A ladder of bounds on the lowest ¹Σ⁺, ³Σ⁺ and ³Π levels of LiHe₂H⁶⁺ (line with spacings R, 2R/3 and R, R = 1.25 bohr)

Two electrons move in the continuum around fixed nuclei: He(1), Li, H and He(2) lie on a line in that order, with spacings R, 2R/3 and R, where R = 1.25. In atomic units Ĥ = h₁ + h₂ + 1/r₁₂, with h = −∇²/2 − 2/r_He(1) − 3/r_Li − 1/r_H − 2/r_He(2). Energies omit the nuclear repulsion, 3/0.8333 + 2/1.25 + 6/1.25 + 2/2.0833 + 6/2.0833 + 4/3.3333 ≈ 15.040. The point group is C∞v, of whose rotations about the z axis only multiples of 45° are used to sort the states. In each of the sectors ¹Σ⁺ (totally symmetric), ³Σ⁺ and ³Π (transforming like x), the levels are E₀ ≤ E₁ ≤ …, with each multiplet counted once. Enclose E₀.

Bounds are rounded outwards (lower ones and ρ down, upper ones up). Percentage gaps come from the printed numbers.

The simplest bound unites the centres. With the hydrogen-like g_A = −∇²/2 − 8/r_A, h = (1/4)g_He(1) + (3/8)g_Li + (1/8)g_H + (1/4)g_He(2), so dropping the repulsion and filling each g's shells gives at least −64 for singlets (1s²) and −40 for triplets (1s 2s). The states of h below −1.51 are counted by the eigenvalues above 1 of its Birman–Schwinger kernel. Expanding that in 2024 Sturmians, with a bound on the rest, shows that eigenvalue number 29 is at most 0.985, so there are only 28: 10×σ + 5×π + 3×δ + φ. Gaussian orbitals |i⟩ approximate those, and 2×π + 3×σ more allow for correlation. Bounds on their residuals prove h ≥ Σ eᵢ|i⟩⟨i| − 1.51(1 − P), where P projects on all 35. These are the main ones used below, with their radius about the centre of charge, their mean inverse distance from each kind of centre (which shows where they sit) and their e:

orbital | √⟨r²⟩ | ⟨1/r_He(1)⟩ | ⟨1/r_Li⟩ | ⟨1/r_H⟩ | ⟨1/r_He(2)⟩ | e
1σ | 0.647 | 0.81 | 3.00 | 1.24 | 0.49 | −8.289
2σ | 1.44 | 1.46 | 0.91 | 1.00 | 0.68 | −5.471
3σ | 1.66 | 0.98 | 0.83 | 0.86 | 1.32 | −5.004
1π | 1.32 | 0.65 | 1.00 | 0.83 | 0.47 | −3.987
4σ | 1.6 | 0.57 | 1.00 | 1.17 | 1.26 | −3.840
5σ | 1.8 | 0.75 | 0.78 | 0.75 | 0.42 | −3.128
2π | 1.9 | 0.58 | 0.62 | 0.67 | 0.59 | −2.954
3π | 2.4 | 0.51 | 0.60 | 0.54 | 0.45 | −2.360
4π | 2.6 | 0.45 | 0.47 | 0.46 | 0.45 | −2.046

¹Σ⁺ has 13·14/2 (σ⊗σ) + 7·8/2 (π⊗π) + 3·4/2 (δ⊗δ) + 1·2/2 (φ⊗φ) = 126 configurations. ³Σ⁺ has 13·12/2 (σ⊗σ) + 7·6/2 (π⊗π) + 3·2/2 (δ⊗δ) = 102 configurations. ³Π has 13·7 (σ⊗π) + 7·3 (π⊗δ) + 3·1 (δ⊗φ) = 115 configurations. Without repulsion a configuration has its bare energy, the sum of its e. A state with an electron outside P is only known to lie above −8.289 − 1.51 = −9.799, a ceiling on every bound from these orbitals. Bazley's projection restores part of the repulsion: by Cauchy–Schwarz, 1/r₁₂ is at least the operator that is (Q r₁₂ Q)⁻¹ on a set Q of configurations and 0 elsewhere, so that replacement lowers every level.

Alone in Q, a configuration is lifted by 1/⟨r₁₂⟩, which is less than its true ⟨1/r₁₂⟩, while the others stay at their bare energies. The lowest few are:

sector | configuration | bare | ⟨r₁₂⟩ | bare + 1/⟨r₁₂⟩ | ⟨1/r₁₂⟩
¹Σ⁺ | (1σ)² | −8.289 − 8.289 = −16.578 | 0.7278 | −15.20 | 1.88
¹Σ⁺ | 1σ 2σ | −8.289 − 5.471 = −13.760 | 1.300 | −12.99 | 0.984
¹Σ⁺ | 1σ 3σ | −8.289 − 5.004 = −13.293 | 1.720 | −12.71 | 0.792
¹Σ⁺ | 1σ 4σ | −8.289 − 3.840 = −12.129 | 1.648 | −11.52 | 0.956
³Σ⁺ | 1σ 2σ | −8.289 − 5.471 = −13.760 | 1.463 | −13.08 | 0.795
³Σ⁺ | 1σ 3σ | −8.289 − 5.004 = −13.293 | 1.754 | −12.72 | 0.651
³Σ⁺ | 1σ 4σ | −8.289 − 3.840 = −12.129 | 1.712 | −11.54 | 0.733
³Σ⁺ | 1σ 5σ | −8.289 − 3.128 = −11.417 | 1.707 | −10.83 | 0.689
³Π | 1σ 1π | −8.289 − 3.987 = −12.276 | 1.373 | −11.55 | 0.860
³Π | 1σ 2π | −8.289 − 2.954 = −11.243 | 1.906 | −10.72 | 0.606
³Π | 1σ 3π | −8.289 − 2.360 = −10.649 | 2.325 | −10.22 | 0.543
³Π | 1σ 4π | −8.289 − 2.046 = −10.335 | 2.522 | −9.94 | 0.458

With Q made of all configurations of the lowest orbitals (37 s in all), each sector's first two levels are bounded as follows:

orbitals | size of Q in ¹Σ⁺ | E₀ ≥ | E₁ ≥ | size of Q in ³Σ⁺ | E₀ ≥ | E₁ ≥ | size of Q in ³Π | E₀ ≥ | E₁ ≥
1 | 1 | −15.205 | −13.760 | 0 | −13.760 | −13.293 | 0 | −12.276 | −11.243
2 | 3 | −15.197 | −13.293 | 1 | −13.293 | −13.077 | 0 | −12.276 | −11.243
3 | 6 | −15.165 | −12.992 | 3 | −13.069 | −12.709 | 0 | −12.276 | −11.243
5 | 7 | −15.157 | −12.992 | 3 | −13.069 | −12.709 | 3 | −11.545 | −11.243
7 | 16 | −15.113 | −12.955 | 10 | −13.043 | −12.694 | 5 | −11.538 | −11.243
12 | 25 | −15.109 | −12.944 | 16 | −13.036 | −12.686 | 14 | −11.532 | −10.714
18 | 47 | −15.091 | −12.942 | 34 | −13.034 | −12.681 | 36 | −11.508 | −10.708
28 | 77 | −15.089 | −12.938 | 58 | −13.032 | −12.677 | 68 | −11.505 | −10.692
31 | 94 | −15.053 | −12.933 | 73 | −13.029 | −12.674 | 87 | −11.486 | −10.691
35 | 126 | −14.994 | −12.922 | 102 | −13.021 | −12.667 | 115 | −11.477 | −10.678

For a normalized ψ of K symmetrized correlated Gaussians, λ = ⟨Ĥ⟩ is an upper bound and r = (Ĥ − λ)ψ is the residual. If λ < ρ ≤ E₁, then (Ĥ − E₀)(Ĥ − ρ) ≥ 0, which gives Temple's E₀ ≥ λ − ‖r‖²/(ρ − λ). Even with half its kinetic energy, h is certified to stay above −14.5. So with T the electrons' kinetic energy and any s > 0, Ĥ + c ≥ (T + s)/2 for c = 29 + s/2. Dividing the product by Ĥ + c discounts the residual's short wavelengths, and gives the weighted bound E₀ ≥ λ − μ(ρ + c)/(ρ − λ) for a certified μ ≥ 2⟨r|(T + s)⁻¹|r⟩. Both norms are rounded up far enough to cover the rounding of λ.

¹Σ⁺ has ρ = −12.922, s = 5 and c = 31.5:

K | λ | ‖r‖² | μ | Temple's bound | weighted bound | seconds
4 | −14.707 | 25.6 | 0.216 | −29.1 | −16.956 | 0.06
8 | −14.784 | 14.1 | 0.0883 | −22.36 | −15.666 | 0.1
16 | −14.824 | 12.4 | 0.0241 | −21.35 | −15.060 | 0.4
32 | −14.8339 | 5.94 | 0.00557 | −17.95 | −14.8881 | 0.9
64 | −14.83594 | 3.00 | 0.000885 | −16.41 | −14.84454 | 2.5
128 | −14.836261 | 1.07 | 8.39×10⁻⁵ | −15.396 | −14.837076 | 7.0
256 | −14.8362892 | 0.434 | 8.43×10⁻⁶ | −15.064 | −14.8363711 | 27

In the last row ρ − λ = 1.9142892, so the weighted bound subtracts 8.43×10⁻⁶·18.578/1.9142892 ≤ 0.0000819.

³Σ⁺ has ρ = −12.667, s = 5 and c = 31.5:

K | λ | ‖r‖² | μ | Temple's bound | weighted bound | seconds
4 | −12.648 | 22.1 | 0.250 | no bound | no bound | 0.06
8 | −12.829 | 23.0 | 0.281 | −154.9 | −45.497 | 0.1
16 | −12.943 | 16.5 | 0.0955 | −72.8 | −19.460 | 0.3
32 | −12.981 | 8.14 | 0.0213 | −39.0 | −14.259 | 0.7
64 | −12.989 | 4.12 | 0.00352 | −25.8 | −13.195 | 1.7
128 | −12.9910 | 1.62 | 0.000383 | −18.00 | −13.0133 | 6.2
256 | −12.99119 | 0.692 | 3.94×10⁻⁵ | −15.13 | −12.99348 | 25

In the last row ρ − λ = 0.32419, so the weighted bound subtracts 3.94×10⁻⁵·18.833/0.32419 ≤ 0.00229.

³Π has ρ = −10.678, s = 10 and c = 34 (its Gaussians also reach ³Φ, which Bazley's bound puts above −9.799):

K | λ | ‖r‖² | μ | Temple's bound | weighted bound | seconds
4 | −11.326 | 15.9 | 0.120 | −35.9 | −15.645 | 0.09
8 | −11.402 | 11.0 | 0.0546 | −26.6 | −13.161 | 0.2
16 | −11.435 | 7.99 | 0.0185 | −22.0 | −12.005 | 0.5
32 | −11.444 | 3.80 | 0.00466 | −16.41 | −11.586 | 1.2
64 | −11.4461 | 1.61 | 0.000809 | −13.55 | −11.4707 | 3.6
128 | −11.44643 | 0.766 | 0.000167 | −12.444 | −11.45150 | 13
256 | −11.44649 | 0.614 | 4.06×10⁻⁵ | −12.246 | −11.44773 | 49

In the last row ρ − λ = 0.76849, so the weighted bound subtracts 4.06×10⁻⁵·23.322/0.76849 ≤ 0.00124.

Here are the lower bounds together. In brackets is each one's gap to the best upper bound, relative to the ionization energy (the ion's ground energy, from a separate trial function, less this level's upper bound: −8.277 + 14.836 = 6.559 for ¹Σ⁺, −8.277 + 12.991 = 4.714 for ³Σ⁺, −8.277 + 11.446 = 3.169 for ³Π).

method | ¹Σ⁺ | ³Σ⁺ | ³Π
united centres | −64 (750%) | −40 (573%) | −40 (901%)
bare | −16.578 (27%) | −13.760 (16%) | −12.276 (26%)
Bazley, one configuration | −15.205 (5.6%) | −13.293 (6.4%) | −11.548 (3.2%)
Bazley, 35 orbitals | −14.994 (2.4%) | −13.021 (0.63%) | −11.477 (0.96%)
Temple | −15.064 (3.5%) | −15.13 (45%) | −12.246 (25%)
weighted | −14.8363711 (0.0012%) | −12.99348 (0.049%) | −11.44773 (0.039%)
E₀ ∈ | [−14.8363711, −14.8362892] | [−12.99348, −12.99119] | [−11.44773, −11.44649]

³Σ⁺ − ¹Σ⁺ is in [1.8428092, 1.8451811], and the first row whose bound on ³Σ⁺ proves that order is "bare". ³Π − ¹Σ⁺ is in [3.3885592, 3.3898811], and the first row whose bound on ³Π proves that order is "bare". Adding 15.04 for the centres puts ¹Σ⁺ above 0.203, at least 7.425 above separated ground-state Li⁺ + He²⁺ + He²⁺ + H⁺ (at most −(3 − 5/16)² ≤ −7.222, by a screened 1s² trial function). Adding 15.04 for the centres puts ³Σ⁺ above 2.046, at least 8.546 above separated ground-state Li²⁺ + He⁺ + He²⁺ + H⁺ (−9/2 − 2 = −6.5). The lowest triplet is ³Σ⁺, as the same methods give ³Π ≥ −11.44773, ³Δ ≥ −10.238 and at least −9.799 in every other sector. The last trial functions have these means, which are not bounds (Σ runs over the electrons, and equivalent centres are averaged):

state | kinetic energy | r₁₂ | 1/r₁₂ | Σ1/r_He(1) | Σ1/r_Li | Σ1/r_H | Σ1/r_He(2)
¹Σ⁺ | 7.468 | 0.859 | 1.567 | 1.676 | 5.363 | 2.458 | 0.987
³Σ⁺ | 6.653 | 1.64 | 0.706 | 1.992 | 3.730 | 2.237 | 1.470
³Π | 6.056 | 1.52 | 0.773 | 1.432 | 3.823 | 2.012 | 0.965